Lower bounds from smaller clusters, for charges (+2, −1, −1, −1, +1) of masses (10, 2, 2, 2, 1) in a plane

Five point charges move in a continuous plane, with H = Σ pᵢ²/2mᵢ + Σᵢ<ⱼ qᵢqⱼ/rᵢⱼ and ħ = 1. Particles 1 to 5 have charges +2, −1, −1, −1, +1 and masses 10, 2, 2, 2, 1. E is the bottom of the spectrum, at zero total momentum. No exclusion principle is imposed, as if identical particles were bosons or all had different internal states. Labels such as 12 name groups of particles. Bound E by splitting H.

Bounds are rounded outwards (lower ones down, upper ones up). Gaps, and percentages of them, come from the printed numbers.

If H is split into pieces, E is at least the sum of their ground energies. An attraction −g/r with kinetic energy νk²/2, where the momentum k is conjugate to the separation, has the ground energy −2g²/ν. An isolated pair has ν = 1/mᵢ + 1/mⱼ:
attracting pairs | g | ν | energy alone
12, 13, 14 | 2 | 0.6 | −40/3
25, 35, 45 | 1 | 1.5 | −4/3

Drop the repulsions (15, 23, 24, 34) and divide each particle's kinetic energy equally among its attractions. Rounded down, the pairs get ν₁₂ = ν₁₃ = ν₁₄ = 0.2833; ν₂₅ = ν₃₅ = ν₄₅ = 7/12, so E ≥ −2[3 × 4/0.2833 + 3 × 1/(7/12)] ≥ −95.002. Better, particle 1 gives 1/3 to 12, 1/3 to 13 and 1/3 to 14; 2 gives all to 12; 3 gives all to 13; 4 gives all to 14; 5 gives 1/3 to 25, 1/3 to 35 and 1/3 to 45. Then ν₁₂ = ν₁₃ = ν₁₄ = 8/15; ν₂₅ = ν₃₅ = ν₄₅ = 1/3, and E ≥ −2[3 × 4/(8/15) + 3 × 1/(1/3)] = −63.000.

At zero total momentum p₁ can be eliminated, and any combination Σcₙpₙ with cⱼ − cᵢ = 1 (and c₁ = 0) is conjugate to the separation of i and j. A semidefinite program picks
k₁₂ = p₂ + 0.09p₃ + 0.09p₄ + 0.23p₅, ν₁₂ = 0.563
k₁₃ = 0.09p₂ + p₃ + 0.09p₄ + 0.23p₅, ν₁₃ = 0.563
k₁₄ = 0.09p₂ + 0.09p₃ + p₄ + 0.23p₅, ν₁₄ = 0.563
k₂₅ = −0.21p₂ + 0.04p₃ + 0.04p₄ + 0.79p₅, ν₂₅ = 0.537
k₃₅ = 0.04p₂ − 0.21p₃ + 0.04p₄ + 0.79p₅, ν₃₅ = 0.537
k₄₅ = 0.04p₂ + 0.04p₃ − 0.21p₄ + 0.79p₅, ν₄₅ = 0.537
To three decimals, Σνk² is 0.598p₂² + 0.598p₃² + 0.598p₄² + 1.095p₅² + 0.195p₂·p₃ + 0.195p₂·p₄ + 0.195p₂·p₅ + 0.195p₃·p₄ + 0.195p₃·p₅ + 0.195p₄·p₅, and twice the kinetic energy is 0.6p₂² + 0.6p₃² + 0.6p₄² + 1.1p₅² + 0.2p₂·p₃ + 0.2p₂·p₄ + 0.2p₂·p₅ + 0.2p₃·p₄ + 0.2p₃·p₅ + 0.2p₄·p₅. Unrounded, the latter minus the former is positive semidefinite. So E ≥ −2[3 × 4/0.563 + 3 × 1/0.537] ≥ −53.802.

A triple can also keep part of a repulsion. Each takes a positive part of the kinetic form, which fixes its three ν (rounded here, with their shares of the isolated values; the rest of each is spent in triples that lack that pair). Its energy is at least inf (hφ)/φ for its Hamiltonian h and any φ > 0 (Barta). Here log φ is a polynomial of 255 terms in compactified distances, and Bernstein expansions verify the infimum. With optimized shares:
123 (and likewise 124, 134): potential −0.82/r₁₂ − 0.82/r₁₃ + 1/r₂₃, with ν₁₂ = 0.2316 (39%), ν₁₃ = 0.2316 (39%), ν₂₃ = 0.2670 (27%). Its pair 12 alone would have −5.807, and the triple is above −5.9219.
125 (and likewise 135, 145): potential −0.36/r₁₂ − 1/r₂₅ + (2/3)/r₁₅, with ν₁₂ = 0.1344 (22%), ν₂₅ = 0.7377 (49%), ν₁₅ = 0.2981 (27%). Its pair 25 alone would have −2.711, and the triple is above −2.7618.
No attraction goes to 235, 245 or 345. So E ≥ −3 × 5.9219 − 3 × 2.7618 ≥ −26.052.

From above, 300 correlated Gaussians give E ≤ −22.938, in ball arithmetic. Relative to that energy:
pieces | E ≥ | gap | seconds
pairs, equal shares | −95.002 | 314% | –
pairs, tuned shares | −63.000 | 175% | –
pairs, mixed momenta | −53.802 | 135% | 0.03
triples | −26.052 | 14% | 90
Thus −26.052 ≤ E ≤ −22.938, from the row for triples. Triples close 90% of the gap that pairs leave.

The rest is uncertified. The triples' own trial energies add up to −25.633, so up to about 13% of their gap comes from bounding them, and the rest from the splitting. With the repulsions dropped, the best triples would give about −52.3. In the Gaussian state the repulsion is 4.52 (15) and 13.7 (23, 24, 34), or 59% of the pairs' gap of 30.864. Each triple's mean in that state exceeds its bound. The last column is the loss, relative to |E|, of the best splitting without that triple and its copies.
triple | mean | excess, over all copies | loss without it
123 (×3) | −5.3248 | 1.7913 | 68%
125 (×3) | −2.3214 | 1.3212 | 30%

The relaxations' optimal ⟨1/r⟩, beside the Gaussian state's:
pairs | coupling | pairs' optimum | triples' optimum | Gaussians
12, 13, 14 | −2 | 14.2 | 8.9 | 9.43
15 | +2 | dropped | 2.3 | 2.26
23, 24, 34 | +1 | dropped | 2.9 | 4.56
25, 35, 45 | −1 | 7.45 | 3.8 | 2.50